Contact forces on a line: energy bounds for AAAABC with masses 6 : 2 : 1

Particles on a continuous line, at zero total momentum, have H = Σpᵢ²/2mᵢ − Σgᵢⱼ δ(xᵢ − xⱼ), with ħ = 1, masses m_A = 6, m_B = 2 and m_C = 1, and couplings g_AA = 0, g_AB = 1, g_AC = 2 and g_BC = 0. Like particles are bosons. Bound the bottom E of the spectrum of AAAABC, and test its stability.

Bounds given as decimals are rounded outwards (lower ones down, upper ones up), and decimal values of ε down. Percentages come from the printed numbers.

Pairs. If the kinetic energy is shared out as Σaᵢⱼpᵢⱼ², with pᵢⱼ conjugate to xᵢ − xⱼ, each attractive pair contributes at least −g²/4a. With μ the reduced mass, the naive a = 1/(10μ) drops the pairs' overall motion, and Hall and Post's a = (mᵢ + mⱼ)/(2μΣm) does not. Their optimized version also mixes spectators' momenta into each pᵢⱼ (particles are numbered alphabetically). Percentages are gaps to the best upper bound, relative to its size.
The attractive pairs AB and AC get a = (1/15, 7/60) and E ≥ 4 × (−15/4) + 4 × (−60/7) = −345/7 (197%), or a = (8/81, 49/324) and E ≥ 4 × (−81/32) + 4 × (−324/49) ≥ −36.58 (120%). With p₁₅ = (p₁ − p₅)/2 + (9/128)(p₂ + p₃ + p₄) + (41/256)p₆ and p₁₆ = (p₁ − p₆)/2 + (3/50)(p₂ + p₃ + p₄) + (19/125)p₅, the shares can be a = (0.14711, 0.28987), rounded down, and E ≥ −20.60 (24%).

Orderings. Cut space into the orderings of the particles, and split each contact's g into shares y and y′ for the two orderings that meet there. In one ordering, give the particles numbers u that step up by y from left to right. Completing the squares |∂ᵢΨ + 2mᵢuᵢΨ|², with Σmu shifted to 0, absorbs those shares and leaves the energy ε = −2[Σmu² − (Σmu)²/Σm], so E ≥ min ε. One choice is y = g/2. Another is Barta's, 2mᵢuᵢ = −∂ᵢ ln ψ for ψ = exp(−Σκᵢⱼ|xᵢ − xⱼ|) with κ = μg, and then ε is ψ's local energy. Mirror images are counted together.
Here κ = 0 (AA), 3/2 (AB), 12/7 (AC) and 0 (BC).
ordering | ε for y = g/2 | 2mu from ψ | its ε
AAAABC | −4/3 | −45/14, −45/14, −45/14, −45/14, 6, 48/7 | −35.96
AAAACB | −16/3 | −45/14, −45/14, −45/14, −45/14, 48/7, 6 | −35.96
AAABAC | −15 | −45/14, −45/14, −45/14, 3, −3/14, 48/7 | −1389/49
AAABCA | −61/3 | −45/14, −45/14, −45/14, 3, 24/7, 45/14 | −81/7
AAACAB | −51 | −45/14, −45/14, −45/14, 24/7, 3/14, 6 | −489/28
AAACBA | −67/3 | −45/14, −45/14, −45/14, 24/7, 3, 45/14 | −81/7
AABAAC | −49/3 | −45/14, −45/14, 0, −3/14, −3/14, 48/7 | −25.24
AABACA | −75 | −45/14, −45/14, 0, −3/14, 24/7, 45/14 | −237/28
AABCAA | −82/3 | −45/14, −45/14, 0, 0, 45/14, 45/14 | −3.45
AACAAB | −169/3 | −45/14, −45/14, 0, 3/14, 3/14, 6 | −10.73
AACABA | −87 | −45/14, −45/14, 0, 3/14, 3, 45/14 | −237/49
ABAAAC | −37/3 | −45/14, −3, −3/14, −3/14, −3/14, 48/7 | −1305/49
ABAACA | −181/3 | −45/14, −3, −3/14, −3/14, 24/7, 45/14 | −69/7
ACAAAB | −121/3 | −45/14, −24/7, 3/14, 3/14, 3/14, 6 | −63/4
BAAAAC | −3 | −6, −3/14, −3/14, −3/14, −3/14, 48/7 | −32.53
Halving is limited by AACABA, where u = (0, 0, 1, 2, 5/2, 3) and E ≥ −2[183/2 − 36²/27] = −87 (424%). Barta's choice is limited by AAAABC, and gives E ≥ −35.96 (117%).

Best shares. Maximizing min ε, with y + y′ ≥ g at each contact, is a convex problem, whose solution is rounded here. The last column compares its multipliers with the orderings' probabilities in the best one-term trial state, each rounded so that they add up to 1.
ordering | y | ε | probability
AAAABC | 0, 0, 0, 1.22, 1.45 | −18.28 | 0.071 / 0.049
AAAACB | 0, 0, 0, 2.66, −1.45 | −18.10 | 0.085 / 0.051
AAABAC | 0, 0, 0.77, −0.22, 2.32 | −18.08 | 0.076 / 0.062
AAABCA | 0, 0, 0.81, 0.77, −0.32 | −18.10 | 0.038 / 0.056
AAACAB | 0, 0, 1.52, −0.66, 0.9 | −18.18 | 0.068 / 0.066
AAACBA | 0, 0, 1.81, −0.77, 0.1 | −17.95 | 0.042 / 0.057
AABAAC | 0, 0.35, 0.23, 0, 2.42 | −18.15 | 0.081 / 0.070
AABACA | 0, 0.37, 0.19, 1.22, −0.42 | −18.25 | 0.042 / 0.063
AABCAA | 0, 0.44, 0, 0.78, 0 | −18.02 | 0.035 / 0.056
AACAAB | 0, 0.43, 0.48, 0, 1.03 | −18.12 | 0.067 / 0.074
AACABA | 0, 0.63, 0.19, 0.56, −0.03 | −18.41 | 0.042 / 0.065
ABAAAC | −0.04, 0.65, 0, 0, 2.5 | −18.21 | 0.092 / 0.081
ABAACA | −0.06, 0.63, 0, 1.37, −0.5 | −18.06 | 0.050 / 0.073
ACAAAB | −0.63, 1.57, 0, 0, 1.06 | −18.11 | 0.077 / 0.084
BAAAAC | 1.04, 0, 0, 0, 2.63 | −18.14 | 0.134 / 0.093
So E ≥ −18.41, and with six decimals in y, E ≥ −18.15 (9.3%, 0.1 s).

Upper bounds. The state exp(−Σ c × gap between neighbours) is continuous if each rate c depends only on the two groups that the gap separates, and an ordering then has weight Π1/c, as does its mirror image.
Barta's ψ has c = 45/14 (A|AAABC), 6 (B|AAAAC), 48/7 (C|AAAAB), 45/7 (AA|AABC), 87/14 (AB|AAAC), 93/14 (AC|AAAB), 90/7 (BC|AAAA), 135/14 (AAA|ABC) and 45/7 (AAB|AAC), and the weighted mean of its unrounded ε gives E ≤ −13.41. Rates (6, 5.2, 5.4, 9.8, 8.5, 8.7, 11, 11, 9.7) give −16.30, and a sum of six such terms gives −16.60 (12 s).

Result. The same method bounds the fragments, whose energies are the break-up thresholds. For the whole cluster, −18.15 ≤ E ≤ −16.60. The thresholds obey E(AAAAC) ≥ −12.00, E(AAABC) ≥ −11.99, E(AAAC) + E(AB) ≥ −8.77 and E(AABC) + E(AA) ≥ −6.69, and the rest are no lower than the last, so AAAABC is stable by at least 4.6.